Branching on symmetry in a 2-RDM bound: 5 electrons in 5 orbitals of the radical cation of formyl fluoride with its O–C bond stretched to 2.65 Å

CHFO⁺, the radical cation of formyl fluoride (SMILES O=CF), with its O–C bond stretched from 1.16 to 2.65 Å. It lies in the xy plane. We keep 5 electrons in 5 localized ROHF/cc-pVDZ orbitals of the doublet, and freeze the other 18. Filled in the mean field: 1 = s(O), 2 = σ(O–C). Half filled: 3 = p(O). Empty: 4 = σ*(O–C), 5 = pz(C).

H = Σ h_pq E_pq + ½ Σ (pq|rs)(E_pq E_rs − δ_qr E_ps), where E_pq = a_p†a_q + b_p†b_q, and a and b annihilate up and down electrons. Our bounds are for this finite model, defined by these rounded integrals, with h_pq = h_qp, (pq|rs) = (qp|rs) = (rs|pq) and all others zero. All energies are in millihartree.
h11 = −3722, h22 = −2356, h33 = −3090, h44 = −2730, h55 = −1650, h12 = −50, h13 = −4, h14 = −56, h23 = −7, h24 = −344, h34 = 1
(11|11) = 817, (11|22) = 312, (11|33) = 809, (11|44) = 615, (11|55) = 190, (22|22) = 532, (22|33) = 306, (22|44) = 399, (22|55) = 485, (33|33) = 867, (33|44) = 594, (33|55) = 189, (44|44) = 559, (44|55) = 308, (55|55) = 591
(12|12) = 23, (13|13) = 165, (14|14) = 112, (23|23) = 6, (24|24) = 125, (25|25) = 73, (34|34) = 30, (45|45) = 15
(11|12) = −5, (11|14) = −6, (11|23) = 2, (11|24) = 171, (11|34) = −1, (22|12) = 10, (22|13) = 3, (22|14) = 30, (22|24) = −104, (22|34) = 1, (33|12) = −1, (33|13) = −1, (33|14) = 4, (33|23) = 3, (33|24) = 162, (33|34) = −1, (44|12) = 3, (44|14) = 13, (44|23) = 1, (44|24) = 72, (55|12) = 4, (55|13) = 1, (55|14) = 22, (55|23) = −1, (55|24) = −125, (55|34) = 1
(12|13) = 1, (12|14) = 51, (12|24) = −1, (13|23) = 1, (13|34) = 4, (14|24) = −8, (15|25) = −2, (15|45) = 1, (23|24) = 1, (23|34) = 13, (24|34) = −1, (25|45) = −27

We want a narrow window on the energy E of the lowest doublet. Does symmetry help more than further positivity conditions? The variational 2-RDM (two-electron reduced density matrix) lower bound, or bootstrap, is a semidefinite program. Its unknowns are the one- and two-body moments (expectation values), and it minimizes ⟨H⟩ under conditions that the true state meets. The moments that it finds, the minimizer, need not be those of any state. They can be taken real, and averaged over spin rotations and the changes of orbitals' signs that leave H unchanged. For an open shell, averaging over rotations makes the program smaller but the bound weaker. We start with the sum rules ⟨N⟩ = 5, ⟨E_pq N⟩ = 5⟨E_pq⟩ and ⟨S²⟩ = ¾, and with ⟨O†O⟩ ≥ 0 for every O that removes two electrons (the P condition), adds two (Q) or moves one (G). Our plan from the start is to branch on a symmetry. In the first step we compare that with some cheap conditions, and then we set a target for the gap. At each later step we try further conditions, going on to larger ones, up to a limit, if none gains much. We shortlist them by their results, and from that list keep the cheapest that meets the target, or else the cheapest that gains at least half as much as the best.

For orbital 1, say, α1 = a1†a1, β1 = b1†b1, α1′ = 1 − α1, n1 = E11, m1 = 2 − n1, q1 = n1 − 1, S1 is its spin, and z1, s1 and d1 project on zero, single and double occupation. A configuration lists the number of electrons in each orbital. The upper bound comes from a trial state, here the lowest doublet eigenvector, at −10671.327. Its main configurations, with their weights rounded down, are 22100 95.0%, 20120 2.4%, 21110 1.3%, 20102 0.64%, 02120 0.39%, 11120 0.07%. Numbers are computed in floating point unless they are called proved. Proved bounds are rounded outwards. Unproved energies and gains can be off by 1 in their last digit, as we round them so that they add up. Working uses the printed numbers, an expectation value given without working uses the unrounded moments, and a 0 may be a small number rounded.

Step 1. P, Q and G give −10681.705, which leaves a gap of 10.378. We show a few of the moments, rounded, in units of 10⁻⁴. We mostly pick ones that differ a lot from the trial state's, or that a test below depends on.
moment | meaning | trial state | minimizer
n4 | electrons in σ*(O–C) | 727 | 1238
q3 | excess electrons in p(O) | 0 | −400
s3 | p(O) singly occupied | 10000 | 9598
m1q3 | holes in s(O) times excess electrons in p(O) | 0 | 165
m2q3 | holes in σ(O–C) times excess electrons in p(O) | 0 | −567
E42 | an electron from σ(O–C) to σ*(O–C) | 918 | 978
E42² | a pair from σ(O–C) to σ*(O–C) | −3070 | −3784
Against the trial state, the minimizer changes the terms of H that move no electrons by +17.89. Among the others, it saves most on moving an electron from σ(O–C) to σ*(O–C) (−11.90), then a pair from σ(O–C) to σ*(O–C) (−8.93), then a pair from s(O) to σ*(O–C) (−4.17).

To find the numbered tests, we scan thousands of simple inequalities at the minimizer, and pick a few that it breaks, favouring short ones with a large estimated gain.

(1) X = α3 + β3 − α1′ takes integer values, so X(X − 1) ≥ 0.
⟨½X(X − 1)⟩ = ⟨α1′ − α1′α3 − α1′β3 + α3β3⟩ = 90 − 85 − 87 + 1 = −81, which is impossible. The trial state gives 0.1.

Erdahl's T1 condition is ⟨O†O + OO†⟩ ≥ 0 for any sum O of products of three annihilators. The three-body terms cancel. T2 is like T1, but for products of a creator followed by two annihilators. Three sets in braces give the orbitals for each of O's three factors. Doublet or quartet limits O to that spin. We can ask that a few orbitals have a positive reduced density matrix, with only the electron numbers and spins that the other orbitals can complete. Its higher moments are new unknowns, shared with any other condition on those orbitals.
A condition's cost is its number of Lagrange multipliers: one for an equation or inequality, and r(r + 1)/2 for each spin block with r rows, which makes 1000 for P, Q and G. Its least eigenvalue is that of its matrix at the current minimizer, in the moments' units, with a row for each distinct product of operators. Its gain is the rise in the bound when we add it and solve again. A density matrix has a row for each allowed state. Higher moments are chosen to make the least eigenvalue as large as possible, even where kept conditions share them.
To search for good orbitals for a type of condition, we estimate the gains of many choices, solve with up to three of the most promising, and list the best. Other candidates may just take the orbitals of a numbered test. In all we solve with 10 conditions, and list 5.
condition | cost | least eigenvalue | gain
(1) for every choice of orbitals | 20 | – | 1.265
T2 on {2,4}†{5}{2,4} | 46 | −108 | 1.378
T1 on {5}{2,3,4}{2,3,4} | 51 | −141 | 6.950
quartet T2 on {2,4}†{2,4,5}{3,4,5} | 78 | −108 | 1.248
density matrix of {2,4,5} | 103 | −13 | 7.993

Now consider symmetry. Every term of H changes the number of electrons in {5} by an even amount, so an eigenstate can be taken to have a definite parity there, which is that of the number of singly occupied orbitals.
{5} is even in the trial state, which requires −s5 = 0. The minimizer has ⟨−s5⟩ = −230, which shows that it mixes in the other parity.

We can add the density matrix of such a set with both parities, or branch: solve once with only its even states and once with only its odd ones, and take the lower of the two bounds.
orbitals | both parities | even | odd | gain
{5} | −10681.705 | −10677.717 | −10411.576 | 3.988
As planned, we branch on {5}, which gains less than the best of the conditions above, even though we put a low cap on their cost. Adding all of T1 instead would gain 8.378 at a cost of 875. The odd branch is already above the trial state, so only the even one needs more work, and its gap is 6.390. We set a target of 0.7. From now on, a density matrix keeps only the states that can occur in that branch.

Step 2.
moment | meaning | trial state | minimizer
q3 | excess electrons in p(O) | 0 | −152
s3 | p(O) singly occupied | 10000 | 9847
z2 | σ(O–C) empty | 313 | 389
S3·S4 | spin correlation of p(O) and σ*(O–C) | 22 | 108
E42 | an electron from σ(O–C) to σ*(O–C) | 918 | 999

The negative eigenvalues of the whole T1 matrix, over spin orbitals, add up to −974 in those units, with most weight on products of the orbitals 245 (30%), 234 (16%), 134 (14%) and 133 (14%). Those of T2 add up to −3295, led by 2†23 (16%), 2†24 (13%), 4†34 (11%) and 3†24 (7%).

(2) W = 2 S2·S3 + S2·S4 vanishes unless σ(O–C) has an unpaired electron. If only orbital 3 has one too, W ≥ −3/2, and if only 4 has, W ≥ −¾. If both have, W is ¾ in the quartet and −¾ ± ½√3 in the doublets. So, rounding down, W ≥ −(13/8) s2.
⟨(13/8) s2 + 2 S2·S3 + S2·S4⟩ = (13/8)(108) + 2(−144) + (−27) = −139.5, which is impossible. The trial state gives 12.

(3) While σ*(O–C) holds one electron, the other orbitals have spin 0 or 1, to make ½ in all. Then S4·S = ½(S² + S4² − (S − S4)²) is ¾ or −¼. So S4·S ≤ ¾ s4.
⟨S4·S⟩ = ⟨¾ s4 + S1·S4 + S2·S4 + S3·S4 + S4·S5⟩ = ¾(189) + 4 + (−27) + 108 + 0 ≈ 227
⟨¾ s4 − S4·S⟩ = ¾(189) − 227 ≈ −85, which is impossible. The trial state gives 7.1.

Braces limit O to some orbitals.
We solve with 10 conditions, and list 8.
condition | cost | least eigenvalue | gain
(2) alone | 1 | – | 0.411
(3) for every choice of orbitals | 5 | – | 1.098
T1 on {2,4,5} | 37 | −78 | 3.832
density matrix of {2,4,5} | 38 | −13 | 4.011
T2 on {2,4}†{3}{2,4} | 46 | −184 | 2.750
(2) for every choice of orbitals | 60 | – | 0.411
doublet T1 on {2,3}{3,4}{1,2,4} | 120 | −95 | 2.400
T1 on {2,3}{3,4}{1,2,4} | 130 | −95 | 2.400
We keep T1 on {2,4,5}, and the gap falls to 2.558.

Step 3.
moment | meaning | trial state | minimizer
d4 | σ*(O–C) doubly occupied | 296 | 349
S2·S3 | spin correlation of σ(O–C) and p(O) | −95 | −161
S3·S4 | spin correlation of p(O) and σ*(O–C) | 22 | 101
E42 | an electron from σ(O–C) to σ*(O–C) | 918 | 929
E32E43 | electrons from σ(O–C) to p(O) and from p(O) to σ*(O–C) | −1633 | −2348

The negative eigenvalues of T1 add up to −526, led by 234 (30%), 134 (17%), 133 (13%) and 224 (13%). Those of T2 add up to −2422, led by 4†34 (18%), 2†23 (12%), 3†24 (10%) and 2†24 (9%).

(4) This tests the amplitude for moving an electron from σ(O–C) to σ*(O–C) with the T2 operators u = b4†b3a4, v = a2†a3a4, w = b4†b2a3 and x = β4a3, writing (u,v) for ⟨u†v + vu†⟩.
(u,u) = ⟨β3α4β4′ + β3′α4′β4⟩ = ⟨β4 + β3α4 − β3β4 − α4β4⟩ = 418 + 174 − 241 − 349 = 2
(v,v) = ⟨α2′α3α4 + α2α3′α4′⟩ = ⟨1 − α2′ − α3 − α4 + α2′α3 + α2′α4 + α3α4⟩ = 10000 − 411 − 4980 − 418 + 239 + 351 + 241 = 5022
(w,w) = ⟨β2α3β4′ + β2′α3′β4⟩ = ⟨α3 − β2′α3 + β2′β4 − α3β4⟩ = 4980 − 132 + 351 − 174 = 5025
(x,x) = ⟨α3β4 + α3′β4⟩ = ⟨β4⟩ = 418
(u,v) = ⟨a3†b4†b3a2⟩ = −633
(u,w) = ⟨a4†b3†b2a3⟩ = −633
(u,x) = ⟨a3†b4†b3a4⟩ = −67
(v,w) = ⟨−a4†b4†b2a2⟩ = 1550
(v,x) = ⟨−a4†a2β4⟩ = 81
(w,x) = ⟨b4†b2α3⟩ = −91
For O = 10u + v + w + x, (O,O) = 100(2) + 5022 + 5025 + 418 + 20(−633) + 20(−633) + 20(−67) + 2(1550) + 2(81) + 2(−91) = −12915, which is impossible. The trial state gives 2899. Mixing in 12915/15814 ≈ 82% of the trial state would repair it, so alone it can close at most that much of the gap.

(5) The spin of p(O) can couple to σ*(O–C) only while that holds one electron, and S3·S4 is −¾ in a singlet and ¼ in a triplet. So S3·S4 ≤ ¼ s4.
⟨¼ s4 − S3·S4⟩ = ¼(138) − 101 = −66.5, which is impossible. The trial state gives 11.4.

T2′ extends T2 by letting each of its two squares add its own single annihilators, on any of the same orbitals, to O.
We solve with 9 conditions, and list 8.
condition | cost | least eigenvalue | gain
(4) alone | 1 | – | 0.382
density matrix of {3,4} | 15 | −33 | 0.155
(5) for every choice of orbitals | 20 | – | 0.259
density matrix of {2,4,5} | 38 | −4.6 | 0.179
T2 on {2,4}†{3}{2,4} | 46 | −191 | 1.215
(4) for every choice of orbitals | 60 | – | 0.382
T1 on {1,4}{2,3}{3,4} | 88 | −65 | 0.659
T2′ on {2,4}†{3}{2,4} | 115 | −203 | 1.237
The last addition has cut the gain of the density matrix of {2,4,5} from 4.011 to 0.179. We keep T2 on {2,4}†{3}{2,4}, and the gap falls to 1.343.

Step 4.
moment | meaning | trial state | minimizer
q3 | excess electrons in p(O) | 0 | −55
s3 | p(O) singly occupied | 10000 | 9944
z1 | s(O) empty | 40 | 56
S1·S3 | spin correlation of s(O) and p(O) | 1 | 18
E41² | a pair from s(O) to σ*(O–C) | −1239 | −1424
Against the trial state, the minimizer changes the terms of H that move no electrons by +1.84. Among the others, it saves most on moving a pair from s(O) to σ*(O–C) (−2.08).

The negative eigenvalues of T1 add up to −200, led by 133 (22%), 244 (14%), 233 (9%) and 145 (8%). Those of T2 add up to −728, led by 2†23 (12%), 2†24 (10%), 1†13 (10%) and 2†14 (9%).

(6) The spin of p(O) can couple to s(O) only while that holds one electron. So S1·S3 ≤ ¼ s1.
⟨¼ s1 − S1·S3⟩ = ¼(10) − 18 = −15.5, which is impossible. The trial state gives 1.

We solve with 11 conditions, and list 7.
condition | cost | least eigenvalue | gain
density matrix of {1,3} | 15 | −7.7 | 0.788
(6) for every choice of orbitals | 20 | – | 0.281
T1 on {1,2,3} | 37 | −22 | 0.205
T1 on {1}{2,3}{2,3,4} | 42 | −23 | 0.237
T2′ on {2,4}†{3}{2,4} | 115 | −3.6 | 0.022
T2 on {1,2}†{1,3}{2,3} | 126 | −27 | 0.379
doublet T1 on {1,3,4}{2,3,4}{2,3,4} | 153 | −23 | 0.328
We keep the density matrix of {1,3}, and the gap falls to 0.555.

That meets the target. Without branching, the same additions and the density matrix of {5} with both parities would leave 1.260. For comparison, the even branch would leave 1.382 with all of T1 at a cost of 875, or 0.404 with all of T2′ at a cost of 10455.

For the member of the multiplet with Sz = S, which S₊ annihilates, instead of the average over rotations, P, Q and G alone would cost 2795 and leave an energy gap of 5.335.

For the conditions that we kept, the Lagrange multipliers write H as a constant plus terms with nonnegative expectation values (a sum-of-squares certificate, too long to print). Rounding them and the trial state, checking in exact arithmetic and rounding the result outwards proves that the odd branch is at least −10411.577, and that −10671.883 ≤ E ≤ −10671.327.
Evaluating the certificate in the trial state shows where the remaining gap is, rounded so as to add up: 0.127 in P, 0.096 in Q, 0.239 in G, 0.004 in T1 on {2,4,5}, 0.051 in T2 on {2,4}†{3}{2,4} and 0.038 in the density matrix of {1,3}. The other condition has under 0.001.